An exciton in a polarizable monolayer

The Rytova–Keldysh attraction with screening length r₀ = 2 is v = ∫₀^∞ e^(−t) dt/√(r² + 4t²). In excitonic units the relative motion in the continuum plane has H = −½∇² + V, with V = −v. Enclose E, the lowest level with angular momentum m = 2.

Bounds are rounded outwards (lower ones down, upper ones up), and coefficients so as to lower each tangent and raise the parabola. Gaps and percentages come from the printed numbers.

On radial functions, with measure r dr, H = −½(d²/dr² + (1/r)d/dr) + 2/r² + V. Near 0, v ≈ 0.5 ln(2.246/r) + 0.25r, and far out v ≈ 1/r − 4/r³. Since V ≥ −1/r, the Coulomb level with no nodes, n = 5/2, gives E ≥ −1²/(2·2.5²) = −2/25. V is convex in 1/r, so it lies above its tangent at r = 7.4, −0.0106 − 0.8713/r. Hence E ≥ −0.0106 − 0.8713²/(2·2.5²) ≥ −0.0714. V is concave in r², so it lies below the parabola −0.1426 + 0.0004581r² that touches at r = 10. Its frequency is ω = √0.0009162, so E ≤ −0.1426 + 3ω ≤ −0.0517.

The positive function ψ = r² (r + 1.4)^(0.294) exp(−0.37r) has
  Hψ/ψ = V − 0.06845 + 0.4/r + 0.63378/(r + 1.4) + 0.103782/(r + 1.4)².
Interval arithmetic shows that this exceeds −0.0696 everywhere, so by Barta's theorem E does too.
Some values, each from the unrounded v:
r | r·v | V | tangent | parabola | Hψ/ψ
0.3 | 0.322 | −1.07 | −2.91 | −0.143 | 0.601
0.9 | 0.567 | −0.630 | −0.979 | −0.142 | 0.0417
2 | 0.755 | −0.377 | −0.446 | −0.141 | −0.0504
4 | 0.881 | −0.220 | −0.228 | −0.135 | −0.0678
7 | 0.945 | −0.135 | −0.135 | −0.120 | −0.0693
9 | 0.962 | −0.107 | −0.107 | −0.105 | −0.0690
10 | 0.968 | −0.0968 | −0.0977 | −0.0968 | −0.0689
20 | 0.991 | −0.0495 | −0.0542 | 0.0406 | −0.0681
40 | 0.998 | −0.0249 | −0.0324 | 0.590 | −0.0680

Temple's E ≥ ⟨H⟩ − variance/(ρ − ⟨H⟩) needs a floor ρ under all but one level of m = 2. The tangent at r = 13, with n = 7/2, gives −0.00273 − 0.9445²/(2·3.5²) ≥ −0.03915. That is used as ρ. The trial φ = r² (1 + 0.45r)exp(−0.45r) has Hφ = r² (0.6075 − 0.0455625r)exp(−0.45r) + Vφ, so ⟨H⟩ ≈ 0.060750 − 0.129213 = −0.068463, the first term being kinetic, with variance 2.25e-5. Subtracting 2.25e-5/0.0293 gives E ≥ −0.06924.

Lehmann's and Ritz's bounds from r² (1 + αr)exp(−αr), with a geometric sequence of α chosen afresh in each row. The moments (uncertified) are Ritz's, and the variance is that of the mixture with the highest Temple bound. Gaps are relative to the binding at the best upper bound.
functions | first α | ratio | ⟨r⟩ | ⟨v⟩ | variance | lower | upper | gap/binding | seconds, given the α
1 | 0.45 | – | 8.38 | 0.129 | 2.2e-5 | −0.06924 | −0.06846 | 0.011 | 0.005
2 | 0.39 | 1.5 | 8.83 | 0.125 | 2.7e-6 | −0.068757 | −0.068666 | 0.0013 | 0.005
3 | 0.39 | 1.5 | 8.83 | 0.125 | 1.4e-6 | −0.068695 | −0.068666 | 4.2e-4 | 0.006
5 | 0.4 | 1.5 | 8.80 | 0.125 | 4.5e-8 | −0.06867381 | −0.06867288 | 1.4e-5 | 0.007
8 | 0.3 | 1.3 | 8.79 | 0.125 | 1.9e-9 | −0.068673080 | −0.068673024 | 8.2e-7 | 0.01

So −0.068673080 ≤ E ≤ −0.068673024. Half of the variance comes from r < 2.7 with one function, and from r < 1.0 with 8. Relative to the binding energy, the earlier lower bounds fall short of the best upper one by 16% (Coulomb), 4.0% (tangent) and 1.3% (Barta). With reduced mass 0.2 and mean permittivity 3, the units are 0.794 nm and 605 meV, and the binding is about 41.5 meV.

Some low levels:
m, level | tangent | parabola | lower | upper
0, 1 | −0.4776 | −0.2527 | −0.374643 | −0.374614
1, 1 | −0.1547 | −0.102 | −0.141609 | −0.141606
0, 2 | −0.1547 | −0.0517 | −0.108701 | −0.108680
2, 1 | −0.0714 | −0.0517 | −0.068674 | −0.068673
1, 2 | −0.0714 | −0.0303 | −0.061491 | −0.061490
0, 3 | −0.0714 | −0.01974 | −0.051148 | −0.051124
So 2p lies at least 0.0329 below 2s, with which 1/r makes it degenerate. The first two s levels' upper bounds give binding energies in the ratio 3.4, against 9 for 1/r.